Glauber dynamics of the Ising model with mixed couplings in a field on the square–octagon lattice

Every site of the square–octagon lattice (each site has 2 square bonds and 1 linking bond) has a spin + or −. A configuration's weight has a factor 6/5 per square bond with equal spins, 2/5 per linking bond with equal spins and 2 per +. At rate 1 each site is redrawn given the rest. Bound the generator's least nonzero decay rate Δ, for all large periodic systems whose sides are multiples of 6 cells.

All bounds and ranges are rounded outwards (lower limits down, upper ones up). The percentage width comes from the printed bounds.

Dobrushin's bound. A one-site difference between two coupled copies heals at rate 1. It spreads to a neighbour no faster than its influence, the total variation by which it changes that neighbour's law. So Δ ≥ 1 − Σ influence. Throughout, outside neighbours are treated as independent, even if shared or adjacent, which only adds cases. A site's law, as one neighbour (the partner) changes, with one row for each value of its odds:
other neighbours | odds +:− without the partner | P(+) if the partner is +, − | influence (decimals rounded up)
square bond:
square +, linking + | 24:25 | 144/269, 4/9 | 220/2421
square +, linking − | 6:1 | 36/41, 5/6 | 11/246
square −, linking + | 2:3 | 4/9, 5/14 | 11/126
square −, linking − | 25:6 | 5/6, 125/161 | 55/966
linking bond:
square ++ | 72:25 | 144/269, 36/41 | 0.3428
square +− | 2:1 | 4/9, 5/6 | 7/18
square −− | 25:18 | 5/14, 125/161 | 135/322
With the largest influences rounded up, 1 − (2·0.0909 + 1·135/322) gives Δ ≥ 0.398.

Pairs. Minus the generator is a sum H of projectors hₓ = 1 − (conditional average over site x), which commute unless adjacent, so H² ≥ H + Σ{h,h′} over bonds. Also {h,h′} ≥ −c(h + h′), with c the two sites' maximal correlation given the rest. The largest distinct values:
bond | their odds without each other | joint weights | c²
square | 24:25, 24:25 | [[576,500], [500,625]] | 110000²/(1076·1125·1076·1125) = 0.00826
linking | 25:18, 25:18 | [[625,1125], [1125,324]] | 1063125²/(1750·1449·1750·1449) = 18225/103684
So the largest c on each bond equals the largest influence, and this gains nothing on Dobrushin.

The coefficient of h may depend on the other sites, which h leaves alone. An exact check shows {h,h′} + ah + a′h′ ≥ 0 with these a, listed by the site's odds without its partner, for partner +, −:
square bond: 24:25 → 0.11, 0.08; 25:6 → 0.07, 0.05; 6:1 → 0.07, 0.03; 2:3 → 0.11, 0.08
linking bond: 72:25 → 0.33, 0.42; 2:1 → 0.37, 0.46; 25:18 → 0.4, 0.46
Over its bonds, a site's a add up to 2·0.11 + 0.33 = 0.55 amid square ++, linking +; 0.08 + 0.11 + 0.37 = 0.56 amid square +−, linking +; 2·0.07 + 0.42 = 0.56 amid square ++, linking −; 0.07 + 0.03 + 0.46 = 0.56 amid square +−, linking −; 2·0.08 + 0.4 = 0.56 amid square −−, linking +; 2·0.05 + 0.46 = 0.56 amid square −−, linking −. The largest possible sum is 0.56, so Δ ≥ 0.44.

Clusters. A semidefinite program shares the products in H² among the bonds and the connected sets of k sites, so that each set's Σb{h,h′} + Σah is ≥ 0 for every boundary. Then Δ ≥ 1 − Σa, summed over the sets that contain a site.
k | shapes | boundary cases | Δ ≥ (each a constant) | Δ ≥ (each a depends on the neighbours) | unknowns in the latter | seconds
2 | 2 | 16 | 0.399 | 0.456 | 14 | 0.02
3 | 2 | 60 | 0.425 | 0.471 | 55 | 0.1
4 | 5 | 157 | 0.446 | 0.473 | 120 | 1
5 | 6 | 452 | 0.453 | 0.473 | 254 | 23
Without the positive products of non-neighbours, k = 5 gives 0.464.

Upper bound. Δ ≤ ⟨H²⟩/⟨H⟩ for any test function. Take Σεₓuₓ, with u = 1, −1 on +, − and ε changing sign across linking bonds only. With dₓ = hₓuₓ, the ratio is 1 + 2Σ_bonds Re(ε*ε′)⟨dd′⟩/Σ_sites |ε|²⟨d²⟩. Each average lies between its extremes over all boundary conditions of a surrounding patch:
patch | ⟨d²⟩ | ⟨dd′⟩ square | ⟨dd′⟩ linking | Δ ≤
6 sites (0.01 s) | 0.732 to 0.839 | −0.0646 to −0.0501 | 0.283 to 0.315 | 0.544
10 sites (0.02 s) | 0.782 to 0.824 | −0.0632 to −0.0542 | 0.289 to 0.308 | 0.518
14 sites (0.04 s) | 0.79 to 0.816 | −0.0624 to −0.0571 | 0.297 to 0.303 | 0.497
20 sites (0.8 s) | 0.798 to 0.807 | −0.0606 to −0.0584 | 0.299 to 0.302 | 0.485
Per cell, the last is 1 + (−8·0.0584 − 4·0.299)/(4·0.807). So 0.473 ≤ Δ ≤ 0.485, a width of 2.5% of the upper bound.